A bound from hypervirial identities for a linear-plus-quadratic potential in three dimensions

A particle in three dimensions has H = −∇² + V with V = r²/2 + r (ħ²/2m = 1). E₀ is its lowest energy with angular momentum ℓ = 1. Bound E₀ from below using only the relations between the moments of an eigenstate.

Bounds are rounded outwards (lower ones down, upper ones up). Gaps and percentages come from the rounded numbers as printed.

Writing ψ = rYf(r), with Y a spherical harmonic, makes f a radial function in 5 dimensions, with ∇²f = f″ + 4f′/r and weight r⁴.

In an eigenstate the commutator of H with rⁿ⁺¹ d/dr averages to zero. Eliminating f′² by the equation of motion leaves E⟨rⁿ⟩ = ⟨rⁿV + rⁿ⁺¹V′/(2n + 2)⟩ − (n(n − 3)(n + 3)/(4(n + 1)))⟨rⁿ⁻²⟩. A combination of these reads E⟨w⟩ = ⟨wU⟩, and if its weight w(r) is positive then E ≥ inf U.

Here
  n = 1: E⟨r⟩ = ⟨3r³/4 + 5r²/4 + 1/r⟩
The weight w = r gives wU = 3r³/4 + 5r²/4 + 1/r, and
  r²(U − 17/6) = 3r⁴/4 + 5r³/4 − 17r²/6 + 1 = (r − 1)²(3r²/4 + 11r/4 + 5/32) + (169/96)(r − 9/13)² ≥ 0
so E₀ ≥ 17/6 > 2.83.

Upper bound. The mean energy of any trial state is at least E₀. The state f = e^(−a²r²/2) has ⟨rⁿ⁺²⟩/⟨rⁿ⟩ = (n + 5)/(2a²) and ⟨r⟩ = 8/(3√π·a), and kinetic energy 5a²/2. So ⟨H⟩ = 5a²/2 + 5/(4a²) + 8/(3√π·a), which has a minimum near a = 0.941, and a = 9/10 gives E₀ ≤ 81/40 + 125/81 + 80/(27√π) < 5.24.

So 2.83 ≤ E₀ ≤ 5.24, a gap of 46% of the height above the bottom of the well. Numerically (uncertified) E₀ ≈ 5.223. On the same scale the lower bound misses it by 46%, and the upper by 0.33%.